Order of two Bloch levels at Γ in a tetragonal lattice with space group P4₂2₁2

A particle in the infinite continuum has H = −∇² + V, with

V = −0.5 C₁ + 0.5 C₂ + 0.3 C₃
C₁ = cos x cos z + cos y cos z
C₂ = sin x sin y cos z
C₃ = cos x sin 2z − cos y sin 2z

The coordinates are the phases bᵢ·r of the cell's reciprocal basis, so ∇² = ∂x² + ∂y² + 0.75∂z², with energies in units of ħ²b₁²/2m. Reciprocal vectors G = (h, j, l) have integer entries, and |G|² = h² + j² + 0.75l².

At Bloch vector k = (0, 0, 0), sector A is even under (x, y, z) → (−x + π, y + π, −z + π), and odd under (y + π, −x + π, z + π). Sector B is odd under (−x + π, y + π, −z + π) and (y + π, −x + π, z + π). Bound their lowest levels, E_A and E_B, and Δ = E_B − E_A.

Bounds and percentage ranges are rounded outwards (lower limits down, upper ones up), and each term in a sum's upper bound is rounded up. Percentages, and bounds on Δ for this V, come from the printed numbers.

Term by term V ≥ −(0.5×2 + 0.5×1 + 0.3×2) = −2.1, and subdividing the cell proves V ≥ v = −1.01.

Sector A has symmetrized waves of kinetic energy 0.75, 1.75, 2.75, …, of which five are needed.

function | kinetic energy t | mean square
f₁ = sin z | 0.75 | 1/2
f₂ = cos x cos z − cos y cos z | 1.75 | 1/2
f₃ = cos x sin 2z + cos y sin 2z | 4 | 1/2
f₄ = sin x sin y sin 2z | 5 | 1/8
f₅ = cos x cos 3z − cos y cos 3z | 7.75 | 1/2

C₁f₁ = (1/2) f₃
C₂f₁ = (1/2) f₄
C₃f₁ = (1/2) f₂ − (1/2) f₅
Vf₁ = 0.15 f₂ − 0.25 f₃ + 0.25 f₄ − 0.15 f₅

So f₁ has energy θ = 0.75, and squared couplings (after normalization) w₂ = 0.15² = 0.0225, w₃ = 0.25² = 0.0625, w₄ = 0.25²/4 = 0.015625 and w₅ = 0.15² = 0.0225. Orthogonal to f₁, H ≥ t + v ≥ 1.75 − 1.01 = 0.74. By the Schur complement, any E below 0.74 with Σ w/(t + v − E) ≤ θ − E is a lower bound. At E = 0.57 the sum is 0.0225/0.17 + 0.0625/2.42 + 0.015625/3.42 + 0.0225/6.17 ≤ 0.133 + 0.026 + 0.005 + 0.004 = 0.168, and θ − E = 0.18, so E_A ≥ 0.57. Temple's inequality gives nothing from f₁, since 0.74, the bound on the sector's second level, doesn't exceed θ. V averages 0 in f₂, so f₁ + u f₂ has energy (0.75 + 0.3 u + 1.75 u²)/(1 + u²), and u = −0.15 gives E_A ≤ 0.73.

Sector B starts at t = 0.75, 1, 1.75, …, of which seven are needed.

function | t | mean square
g₁ = cos z | 0.75 | 1/2
g₂ = cos x + cos y | 1 | 1
g₃ = cos x sin z − cos y sin z | 1.75 | 1/2
g₄ = sin x sin y | 2 | 1/4
g₅ = cos x cos 2z + cos y cos 2z | 4 | 1/2
g₆ = sin x sin y cos 2z | 5 | 1/8
g₇ = cos x sin 3z − cos y sin 3z | 7.75 | 1/2

C₁g₁ = (1/2) g₂ + (1/2) g₅
C₂g₁ = (1/2) g₄ + (1/2) g₆
C₃g₁ = (1/2) g₃ + (1/2) g₇
Vg₁ = −0.25 g₂ + 0.15 g₃ + 0.25 g₄ − 0.25 g₅ + 0.25 g₆ + 0.15 g₇

Here θ = 0.75, and w₂ = 0.25²×2 = 0.125, w₃ = 0.15² = 0.0225, w₄ = 0.25²/2 = 0.03125, w₅ = 0.25² = 0.0625, w₆ = 0.25²/4 = 0.015625 and w₇ = 0.15² = 0.0225. E must stay below 1 − 1.01 = −0.01. At E = −0.17 the sum is 0.125/0.16 + 0.0225/0.91 + 0.03125/1.16 + 0.0625/3.16 + 0.015625/4.16 + 0.0225/6.91 ≤ 0.782 + 0.025 + 0.027 + 0.020 + 0.004 + 0.004 = 0.862, and θ − E = 0.92, so E_B ≥ −0.17. Temple fails, as −0.01 ≤ θ. V averages 0 in g₂, so g₁ + u g₂ has energy (0.75 − u + 2 u²)/(1 + 2 u²), and u = 0.5 gives E_B ≤ 0.50.

So far −0.9 ≤ Δ ≤ −0.07, which already puts B lower. Now let P project on a sector's n functions of least kinetic energy, listed above or not. Ritz's upper bound ignores the rest. Schur's lower bound keeps the couplings to them, but lowers V to −1.01 among them. Aronszajn's lowers W = V + 1.01 ≥ 0 to WP(PWP)⁻¹PW, and also bounds the second level, which Temple's inequality needs.

sector | n | Ritz (upper) | Schur | Aronszajn | Temple | (upper − best lower)/splitting | time
A | 1 | 0.75 | 0.57 | 0.59 | −0.18 | 60% | 5 ms
A | 3 | 0.728 | 0.692 | 0.694 | 0.624 | 13% | 5 ms
A | 8 | 0.7054 | 0.7010 | 0.7011 | 0.6804 | 1.6% | 4 ms
A | 18 | 0.701779 | 0.701723 | 0.701724 | 0.701229 | 0.021% | 5 ms
A | 42 | 0.7017313 | 0.7017283 | 0.7017283 | 0.7016829 | 0.0011% | 9 ms
B | 1 | 0.75 | −0.17 | −0.05 | no bound | 301% | 5 ms
B | 3 | 0.489 | 0.399 | 0.409 | 0.186 | 30% | 5 ms
B | 7 | 0.4427 | 0.4344 | 0.4346 | 0.3872 | 3.0% | 5 ms
B | 17 | 0.43589 | 0.43570 | 0.43571 | 0.43392 | 0.068% | 6 ms
B | 38 | 0.4357342 | 0.4357287 | 0.4357287 | 0.4356169 | 0.0021% | 8 ms
B | 84 | 0.43572903 | 0.43572902 | 0.43572902 | 0.43572895 | 3.8×10⁻⁶% | 19 ms

Hence −0.26600228 ≤ Δ ≤ −0.26599927, and B is lower. Among all the levels at this k (uncertified), E_A is band 3 and E_B is band 2.

First-order perturbation theory gives Δ = 0, missing the splitting. Second order gives 0.75 − 0.0225/1 − 0.0625/3.25 − 0.015625/4.25 − 0.0225/7 ≈ 0.701378 for A, which is provably too low, by about 0.13% of |Δ|. For B it gives 0.75 − 0.125/0.25 − 0.0225/1 − 0.03125/1.25 − 0.0625/3.25 − 0.015625/4.25 − 0.0225/7 ≈ 0.176378, which is provably too low, by 97% to 98% of |Δ|.

By Hellmann–Feynman, ⟨C⟩ is a level's slope in that term's amplitude. Every term has mean 0 in f₁ and g₁. The means in the converged states are uncertified, and the last column is proved.

term | mean in state A | in state B | Δ without the term
C₁ | 0.08 | 0.79 | [−0.0235, −0.0234]
C₂ | −0.01 | −0.07 | [−0.254, −0.253]
C₃ | −0.17 | −0.08 | [−0.280, −0.279]